Building the Kantorovich potential of four electrons on 7 sites of a triangular lattice

A finite lattice model has four electrons, at most one per site. Along two unit vectors at 60°, the sites are A (2,0), B (3,0), C (2,1), D (3,1), E (0,2), F (2,2), G (0,3):

    A B
     C D
  E   F
   G

The gate-screened pair energy 100(1/r − 1/√(r² + 4)) is rounded to w = 55, 20, 15, 8, 6 at squared distances r² = 1, 3, 4, 7, 9. The mean occupations are ρ = A 0.5, B 0.3, C 0.5, D 0.3, E 0.9, F 0.6, G 0.9. A plan is a mixture of configurations (lists of occupied sites) with these means, and V is the least mean repulsion of any plan. No quantum state with these occupations has less.

The pair energies are
   B  C  D  E  F  G
A 55 55 20 15 15  8
B    55 55  8 20  6
C       55 20 55 15
D           8 55  8
E             15 55
F                20

Given any potential u on the sites, call a configuration's repulsion minus its sum of u its net energy. If c is the lowest of the 35 net energies, averaging gives V ≥ c + Σ u_i ρ_i. Start from the Hartree potential Σ_{j≠i} w_ij ρ_j, rounded: u = A 80, B 96, C 125, D 101, E 81, F 89, G 77. The lowest is ADEG, with c = 114 − 80 − 101 − 81 − 77 = −225, so V ≥ −225 + 357.2 = 132.2.

If every lowest configuration has at most k electrons in a set S, but ρ(S) > k, raising u on S by δ gains δ(ρ(S) − k), until a fuller configuration ties. Each step scans many sets for an S with a large gain. It lists the configurations that are lowest, then one that ties with them soonest and its present net energy. A site written twice counts double, and is raised by 2δ.
1. S = ACEFG has ρ = 3.4 but gets 3 from ADEG. ACFG has 4 there, at 168 − 80 − 125 − 89 − 77 = −203, so δ = 22. Now u = (102, 96, 147, 101, 103, 111, 99), c = −291, V ≥ 141.
2. S = BEFG has ρ = 2.7 but gets 2 from ACFG, ADEG. BEFG has 4 there, at 124 − 96 − 103 − 111 − 99 = −285, so δ = 6/2 = 3. Now u = (102, 99, 147, 101, 106, 114, 102), c = −297, V ≥ 143.1.
3. S = CE has ρ = 1.4 but gets 1 from ACFG, ADEG, BEFG. BCEG has 2 there, at 159 − 99 − 147 − 106 − 102 = −295, so δ = 2. Now u = (102, 99, 149, 101, 108, 114, 102), c = −299, V ≥ 143.9.
4. S = ABCDEF has ρ = 3.1 but gets 3 from ACFG, ADEG, BCEG, BEFG, CDEG. ACEF has 4 there, at 175 − 102 − 149 − 108 − 114 = −298, so δ = 1. Now u = (103, 100, 150, 102, 109, 115, 102), c = −302, V ≥ 144.
5. S = ACEEFGG has ρ = 5.2 but gets 5 from ACEF, ACFG, ADEG, BCEG, BEFG, CDEG. AEFG has 6 there, at 128 − 103 − 109 − 115 − 102 = −301, so δ = 1. Now u = (104, 100, 151, 102, 111, 116, 104), c = −307, V ≥ 144.2.

The lowest configurations can now be mixed into ρ, and such a plan attains the bound:
probability | configuration | repulsion | sum of u
0.2 | AEFG | 15 + 15 + 8 + 15 + 55 + 20 = 128 | 435
0.2 | BEFG | 8 + 20 + 6 + 15 + 55 + 20 = 124 | 431
0.2 | CDEG | 55 + 20 + 15 + 8 + 8 + 55 = 161 | 468
0.1 | ACEF | 55 + 15 + 15 + 20 + 55 + 15 = 175 | 482
0.1 | ACFG | 55 + 15 + 8 + 55 + 15 + 20 = 168 | 475
0.1 | ADEG | 20 + 15 + 8 + 8 + 8 + 55 = 114 | 421
0.1 | BCEG | 55 + 8 + 6 + 20 + 15 + 55 = 159 | 466
Hence V = 0.2·128 + 0.2·124 + 0.2·161 + 0.1·175 + 0.1·168 + 0.1·114 + 0.1·159 = 144.2, which is 34.4 below the mean field, Σ_{i<j} w_ij ρ_i ρ_j = 178.6. Relative to that 34.4, the gap was 35% initially, 9.3% after step 1, 0.87% after step 3 and 0.58% after step 4.